An electron and two charges in a hard spheroid

Let r₁ and r₂ be the distances from z = −0.5 and z = 0.5 on the axis. An electron is kept to r₁ + r₂ < 5, with ψ = 0 on the boundary and H = −½∇² + 1/r₁ − 1/r₂, in effective atomic units. Enclose E, the lowest level with L_z = 2, in the 3D continuum.

Bounds are rounded outwards (lower ones down, upper ones up), as are the least and greatest ratios before they are added. Gaps come from the printed numbers.

Removing the wall and the repulsion gives E ≥ −1/18.

With ξ, η = (r₁ ± r₂) and ψ = (x + iy)² f(ξ)g(η), 2r₁r₂(H − ε)ψ/ψ = α(ξ) + β(η), where
  αf = (1 − ξ²)f″ − 6ξf′ − ½εξ²f,
  βg = (η² − 1)g″ + 6ηg′ + (½εη² − 2η)g.
For positive f and g that vanish at the wall, min α + min β ≥ 0 proves E ≥ ε, and max α + max β ≤ 0 proves E ≤ ε, since (H − ε)ψ/ψ then has one sign (Barta). Put ξ = 1 + 4t in f and η = 1 − 2t in g, with derivatives in t from now on. When a quotient's numerator and denominator are expanded in t^j(1 − t)^(n − j), it is a weighted mean of the ratios of their coefficients.

At ε = 2.6:
  αf = −(½t + t²)f″ − (1.5 + 6t)f′ − (1.3 + 10.4t + 20.8t²)f, and a finite α needs f″(1) = −5f′(1),
  f = (1 − t)(6 − t − 3t² − 3t³ + 4t⁴ − t⁵) = 6 − 7t − 2t² + 7t⁴ − 5t⁵ + t⁶,
  α = (2.7 − 0.6t − 22t² + 60.4t³ − 71.6t⁴ + 88.1t⁵ − 72.8t⁶ + 20.8t⁷)/(6 − t − 3t² − 3t³ + 4t⁴ − t⁵),
  with ratios 2.7/6 ≈ 0.450, 18.3/41 ≈ 0.446, 31.1/117 ≈ 0.266, 35.9/177 ≈ 0.203, 32.5/152 ≈ 0.214, 63.4/74 ≈ 0.857, 35.5/19 ≈ 1.868, 5/2 ≈ 2.500.
  βg = −(t − t²)g″ − (3 − 6t)g′ − (0.7 + 1.2t − 5.2t²)g,
  g = 6 − 2t − 2t² + t³,
  β = (1.8 − 1.8t − 8t² + 15.3t³ − 11.6t⁴ + 5.2t⁵)/(6 − 2t − 2t² + t³),
  with ratios 1.8/6 ≈ 0.300, 7.2/28 ≈ 0.257, 2.8/50 ≈ 0.056, −1.5/43 ≈ −0.035, −3.2/18 ≈ −0.178, 0.9/3 ≈ 0.300.
Since 0.20 − 0.18 > 0, E ≥ 2.6.

At ε = 2.8:
  αf = −(½t + t²)f″ − (1.5 + 6t)f′ − (1.4 + 11.2t + 22.4t²)f,
  f = (1 − t)(16 + 5t − 19t² − 6t³ + 14t⁴ − 4t⁵) = 16 − 11t − 24t² + 13t³ + 20t⁴ − 18t⁵ + 4t⁶,
  α = (−5.9 − 7.7t + 29.2t² − 25.8t³ − 66.8t⁴ + 247.2t⁵ − 268.8t⁶ + 89.6t⁷)/(16 + 5t − 19t² − 6t³ + 14t⁴ − 4t⁵),
  with ratios −5.9/16 ≈ −0.369, −49/117 ≈ −0.419, −140.9/347 ≈ −0.406, −201.8/534 ≈ −0.378, −238.5/460 ≈ −0.518, −55.4/223 ≈ −0.248, −19.5/57 ≈ −0.342, −9/6 ≈ −1.500.
  βg = −(t − t²)g″ − (3 − 6t)g′ − (0.6 + 1.6t − 5.6t²)g,
  g = 8 − 2t − 3t² + t³,
  β = (1.2 + 0.4t − 7.2t² + 17t³ − 18.4t⁴ + 5.6t⁵)/(8 − 2t − 3t² + t³),
  with ratios 1.2/8 ≈ 0.150, 6.4/38 ≈ 0.168, 6.4/69 ≈ 0.093, 9.8/60 ≈ 0.163, 1.6/25 ≈ 0.064, −1.4/4 ≈ −0.350.
Since −0.24 + 0.17 < 0, E ≤ 2.8.

Polynomials fitted to flatten α and β do better, and are checked exactly. Numerical solutions guide the fits and each ε. The ranges are taken at ε ≈ E, and gaps are relative to the rise 2.79 above the free level for charge 1. Degree 3 gave no enclosure.
degree | range of α | range of β | lower | upper | relative gap | seconds
2 | 11 | 0.31 | 2.5 | 8.2 | 2.0 | 0.2
4 | 0.35 | 0.0042 | 2.695 | 2.773 | 0.028 | 0.1
6 | 0.010 | 2.7e-5 | 2.7325 | 2.7348 | 8.2e-4 | 0.2
8 | 2.9e-4 | 1.1e-7 | 2.733620 | 2.733685 | 2.3e-5 | 0.2
11 | 1.0e-5 | 6.9e-12 | 2.7336524 | 2.7336547 | 8.2e-7 | 0.2
15 | 1.1e-7 | 3.0e-16 | 2.733653538 | 2.733653564 | 9.3e-9 | 0.2
α and β approach the separation constants −0.1042 and 0.1042 (uncertified).

Scaling the wall and both foci together:
focus's z | lower | upper
0.35 | 5.598211 | 5.598212
0.45 | 3.379231 | 3.379232
0.5 | 2.733653 | 2.733654
0.7 | 1.385676 | 1.385677